Density-matrix bounds for triplet AsBr as its bond stretches, (8e, 6o)

The bond length is set to r = 2, 2.3, 2.8, 3.3, 3.9, 4.6 and 5.8 Å. At each point H is the Coulomb Hamiltonian of 8 electrons in the 6 natural orbitals of a ³A₂ CASSCF/cc-pVDZ solution, with 30 inner orbitals (16 a₁, 2 a₂, 6 b₁, 6 b₂) kept full. This finite model is defined by its integrals in double precision, and its lower bounds say nothing about the continuum.

Orbitals at 2.3 Å (C2v labels; main atomic weights):
1 (b₁), 2 (b₂): Br 4pπ
3 (a₁): σ; Br 4p 66%, As 4p 31%
4 (b₁), 5 (b₂): As 4pπ
6 (a₁): σ*; As 4p 54%, Br 4p 29%

E(r) is H's lowest triplet eigenvalue, in millihartree (mEh) from −4806.574 hartree. The correlation energy will mean its depth below Φ, the high-spin determinant of these orbitals with most weight in that state. How do the lower bounds hold up along this path, and what do they prove about its shape?

Energy bounds are rounded outwards (lower ones down, upper ones up). The gaps and percentages that follow come from the printed numbers, and are rounded up where marked ≤.

⟨H⟩ is linear in the one- and two-electron density matrices (the moments), so its minimum under conditions that every state obeys is a lower bound, here certified in interval arithmetic. The minimizing moments are called the optimum. With annihilators a, occupations n = a†a and their total N, ⟨B†B⟩ ≥ 0 for any linear combination B of monomials aa (D), a†a† (Q) or a†a (G). For aaa (T1) or a†aa (T2), the three-electron terms cancel in ⟨B†B + BB†⟩ ≥ 0. With S_z = S = 1, the sum rules are ⟨X(N↑ − 5)⟩ = ⟨X(N↓ − 3)⟩ = ⟨XS₊⟩ = 0 for X = 1 or a†a.

Full CI gives the trial state Ψ (³A₂), which is numerically exact, so the gaps below are the lower bounds' own slack.
r | natural occupations | weight of Φ | correlation energy | E ≤
2 Å | 2.00 2.00 1.98 1.00 1.00 0.02 | 0.99 | 16.0 | 28.913
2.3 Å | 1.99 1.99 1.96 1.00 1.00 0.04 | 0.97 | 19.6 | −19.821
2.8 Å | 2.00 2.00 1.88 1.00 1.00 0.13 | 0.92 | 31.3 | 0.313
3.3 Å | 2.00 2.00 1.62 1.00 1.00 0.39 | 0.75 | 61.3 | 28.652
3.9 Å | 2.00 2.00 1.26 1.00 1.00 0.74 | 0.49 | 113 | 40.253
4.6 Å | 2.00 2.00 1.09 1.00 1.00 0.91 | 0.38 | 156 | 42.525
5.8 Å | 2.00 2.00 1.01 1.00 1.00 0.99 | 0.34 | 188 | 42.952
At 3.9 Å, 4.6 Å and 5.8 Å, Φ is a poor reference. It may lie well above the Hartree–Fock determinant, which would make the relative gaps there look smaller.

Lower bounds, with each gap as a share of the correlation energy:
r | DQ | DQG | DQG+T1 | DQG+T1+T2
2 Å | −2.8 (198%) | 28.782 (0.82%) | 28.812 (0.63%) | 28.909 (0.025%)
2.3 Å | −54.8 (178%) | −19.966 (0.74%) | −19.947 (0.64%) | −19.823 (≤ 0.011%)
2.8 Å | −38.3 (123%) | 0.254 (0.19%) | 0.262 (0.16%) | 0.311 (≤ 0.0064%)
3.3 Å | −28.8 (94%) | 28.641 (0.018%) | 28.644 (0.013%) | 28.651 (≤ 0.0017%)
3.9 Å | −44.6 (75%) | 40.247 (0.0053%) | 40.249 (0.0035%) | 40.252 (≤ 0.00089%)
4.6 Å | −60.5 (66%) | 42.523 (≤ 0.0013%) | 42.524 (≤ 0.00065%) | 42.524 (≤ 0.00065%)
5.8 Å | −79.4 (65%) | 42.951 (≤ 0.00054%) | 42.951 (≤ 0.00054%) | 42.951 (≤ 0.00054%)
mean seconds | 0.1 | 0.3 | 0.4 | 1.9

Next is the DQG optimum, uncertified. An eigenvalue is the least value of a condition's mean square over B with coefficients of norm 1 (– if above −10⁻⁵). Points where its gap is at most 0.002 mEh are left out.
r | DQG gap | largest difference from Ψ's occupations | T1 eigenvalue | T2 eigenvalue | gap closed by T1
2 Å | 0.131 | 0.0004 | −0.00015 | −0.00020 | 23%
2.3 Å | 0.145 | 0.0005 | −0.00006 | −0.00022 | 13%
2.8 Å | 0.059 | 0.0002 | −0.00007 | −0.00020 | 14%
3.3 Å | 0.011 | 0.0002 | −0.00005 | −0.00009 | 27%
3.9 Å | 0.006 | 0.0003 | −0.00003 | −0.00005 | 33%

At 2.3 Å, where the DQG gap is largest in mEh, Ψ has the leading weights |222110⟩ 0.975, |220112⟩ 0.012, |121211⟩ 0.0040 (digits are occupations of that point's natural orbitals, in order). The DQG optimum violates T1, for example on orbitals 1, 2 [Br 4pπ], 3 [σ] and 6 [σ*]. Take B₁ = a₃↓a₁↓a₁↑, B₂ = a₃↓a₂↓a₂↑ and B₃ = a₆↓a₆↑a₃↓ (braces are anticommutators).
rounded mean of | Ψ | DQG
{B₁†, B₁} = n₁↑n₁↓n₃↓ + (1−n₁↑)(1−n₁↓)(1−n₃↓) = 1 − n₁↑ − n₁↓ − n₃↓ + n₁↑n₁↓ + n₁↑n₃↓ + n₁↓n₃↓ | 0.97846 | 0.97809
{B₂†, B₂} = n₂↑n₂↓n₃↓ + (1−n₂↑)(1−n₂↓)(1−n₃↓) | 0.97846 | 0.97809
{B₃†, B₃} = n₃↓n₆↑n₆↓ + (1−n₃↓)(1−n₆↑)(1−n₆↓) | 0.00062 | 0.00056
{B₁†, B₂} = [n₃↓ + (1−n₃↓)]a†₁↑a†₁↓a₂↓a₂↑ = a†₁↑a†₁↓a₂↓a₂↑ | 0.00030 | 0.00030
{B₁†, B₃} = [n₃↓ + (1−n₃↓)]a†₁↑a†₁↓a₆↓a₆↑ = a†₁↑a†₁↓a₆↓a₆↑ | −0.01721 | −0.01725
{B₂†, B₃} = [n₃↓ + (1−n₃↓)]a†₂↑a†₂↓a₆↓a₆↑ = a†₂↑a†₂↓a₆↓a₆↑ | −0.01721 | −0.01725
For B = B₁ + B₂ + 48B₃, the last column gives ⟨B†B + BB†⟩ = 0.97809 + 0.97809 + 2304×0.00056 + 2×0.00030 − 96×0.01725 − 96×0.01725 = −0.06498, against 0.08168 in Ψ. Alone, this 3×3 block gives E ≥ −19.963, closing 2.1% of the gap.

That optimum also violates T2, for example on orbitals 2 [Br 4pπ], 3 [σ], 4, 5 [As 4pπ] and 6 [σ*]. Take B₁ = a†₄↑a₅↓a₃↓, B₂ = a†₄↑a₆↓a₂↓ and B₃ = a†₄↑a₃↓a₂↓.
rounded mean of | Ψ | DQG
{B₁†, B₁} = n₃↓(1−n₄↑)n₅↓ + (1−n₃↓)n₄↑(1−n₅↓) = n₄↑ − n₃↓n₄↑ + n₃↓n₅↓ − n₄↑n₅↓ | 0.014755 | 0.014940
{B₂†, B₂} = n₂↓(1−n₄↑)n₆↓ + (1−n₂↓)n₄↑(1−n₆↓) | 0.002870 | 0.002930
{B₃†, B₃} = n₂↓n₃↓(1−n₄↑) + (1−n₂↓)(1−n₃↓)n₄↑ | 0.001939 | 0.002108
{B₁†, B₂} = [(1−n₄↑) + n₄↑]a†₃↓a†₅↓a₆↓a₂↓ = a†₃↓a†₅↓a₆↓a₂↓ | −0.006224 | −0.006372
{B₁†, B₃} = −[n₃↓(1−n₄↑) − (1−n₃↓)n₄↑]a†₅↓a₂↓ = −(n₃↓ − n₄↑)a†₅↓a₂↓ | −0.000894 | −0.000681
{B₂†, B₃} = [n₂↓(1−n₄↑) − (1−n₂↓)n₄↑]a†₆↓a₃↓ = (n₂↓ − n₄↑)a†₆↓a₃↓ | 0.001014 | 0.001023
For B = 2B₁ + 5B₂ − 2B₃, the last column gives ⟨B†B + BB†⟩ = 4×0.014940 + 25×0.002930 + 4×0.002108 − 20×0.006372 + 8×0.000681 − 20×0.001023 = −0.001010, against 0.000918 in Ψ. Alone, this 3×3 block gains next to nothing.

One point's lower bound and another's upper bound enclose E(5.8 Å) − E(2.3 Å), which the trial energies put at 62.773.
conditions | at least | at most | width over that
DQG | 42.951 − (−19.821) = 62.772 | 42.952 − (−19.966) = 62.918 | 0.23%
DQG+T1 | 42.951 − (−19.821) = 62.772 | 42.952 − (−19.947) = 62.899 | 0.20%
DQG+T1+T2 | 42.951 − (−19.821) = 62.772 | 42.952 − (−19.823) = 62.775 | 0.0048%
DQG proves that 2.3 Å is the lowest of these points in this orbital space, whereas DQ cannot rule out 2.8 Å, 3.3 Å, 3.9 Å, 4.6 Å or 5.8 Å.